Testing second-order perturbation theory for a linear rotor in an axial field

A linear rotor has H = L² + V with V = −4 cos θ − 4 cos³θ, in units of its rotational constant. E₀ is its lowest energy with L_z = 1. Let C be the energy through second order in P = V. First order is too high and the second-order term is negative, which suggests E₀ ≥ C. Prove or refute this.

Bounds are rounded outwards (lower ones down, upper ones up), and in the proof C is rounded towards E₀. Gaps and percentages come from the rounded numbers as printed.

Writing ψ = f(θ) sin θ e^(iϕ) turns H into −∇² + V on f, where ∇²f = f″ + 3f′ cot θ, with weight sin³θ, and V gains the constant 2. With c = cos θ ∈ [−1, 1] and the constant 2 included, V = −4c³ − 4c + 2.

Without P = −4c³ − 4c the state is φ = 1, at energy 2. Averaging over the normalized measure, ⟨cⁿ⁺²⟩/⟨cⁿ⟩ = (n + 1)/(n + 5) and odd moments vanish, so ⟨c²⟩ = 1/5, ⟨c⁴⟩ = 3/35 and ⟨c⁶⟩ = 1/21. Then the first order is ⟨−4c³ − 4c⟩ = 0. The correction gφ solves −∇²g = 4c³ + 4c, and matching powers gives g = 2c³/9 + 4c/3. The second order is
  ⟨gP⟩ = ⟨−8c⁶/9 − 56c⁴/9 − 16c²/3⟩ = −8/189 − 8/15 − 16/15 = −1552/945
so C = 2 − 1552/945 = 338/945 < 0.358.

For real W(θ), integrating ‖f′ + Wf‖² by parts gives H = A†A + U, with A = d/dθ + W and U = V + div W − W², where div W = W′ + 3W cot θ. As A†A ≥ 0, E₀ ≥ inf U, and a number lies under U if the difference can be written with no negative term. With W = (bc² + a) sin θ, U = b²c⁶ + (2ab − b²)c⁴ + (6b − 4)c³ + (a² − 2ab)c² + (4a − 2b − 4)c + 2 − a², and inf U is largest near a = 1.23 and b = 0.433. For W = (7c²/15 + 37/30) sin θ,
  div W = 14c³/5 + 4c and W² = −49c⁶/225 − 14c⁴/15 − 37c²/100 + 1369/900
  U = 49c⁶/225 + 14c⁴/15 − 6c³/5 + 37c²/100 + 431/900
  U − 431/900 = 49c⁶/225 + 14c⁴/15 − 6c³/5 + 37c²/100 = c²(c − 1/2)²[(49/225)(c + 1/2)² + 18527/27450] + (5041/13725)c²(c − 203/284)² ≥ 0
so E₀ ≥ 431/900 > 0.478. That exceeds C, so the claim is true here.

Upper bound. The mean energy of any trial state is at least E₀. Take f = 1 + c, so that f′ = −sin θ. Averaging over the normalized measure, ⟨cⁿ⁺²⟩/⟨cⁿ⟩ = (n + 1)/(n + 5) and odd moments vanish, so ⟨c²⟩ = 1/5 and ⟨c⁴⟩ = 3/35. Then
  norm = ⟨c² + 2c + 1⟩ = 1/5 + 1 = 6/5
  kinetic = ⟨−c² + 1⟩ = −1/5 + 1 = 4/5
  potential = ⟨−4c⁵ − 8c⁴ − 8c³ − 6c² + 2⟩ = −24/35 − 6/5 + 2 = 4/35
and E₀ ≤ (4/5 + 4/35)/(6/5) = 16/21 < 0.762.

A more flexible state does better. Take f = 1 + 3c/2 + c², so that f′ = (−2c − 3/2) sin θ. With ⟨c⁶⟩ = 1/21 as well,
  norm = ⟨c⁴ + 3c³ + 17c²/4 + 3c + 1⟩ = 3/35 + 17/20 + 1 = 271/140
  kinetic = ⟨−4c⁴ − 6c³ + 7c²/4 + 6c + 9/4⟩ = −12/35 + 7/20 + 9/4 = 79/35
  potential = ⟨−4c⁷ − 12c⁶ − 21c⁵ − 22c⁴ − 15c³ − 7c²/2 + 2c + 2⟩ = −4/7 − 66/35 − 7/10 + 2 = −81/70
and E₀ ≤ (79/35 − 81/70)/(271/140) = 154/271 < 0.569.

So 0.478 ≤ E₀ ≤ 0.569, a gap of 1.1% of the height above the bottom of the well (8.52). Numerically (uncertified) E₀ ≈ 0.5232. On the same scale the lower bound misses it by 0.53%, and the upper bounds 0.762 and 0.569 by 2.8% and 0.54%. C ≈ 0.3577 lies below the numerical E₀ by 1.9% of that scale.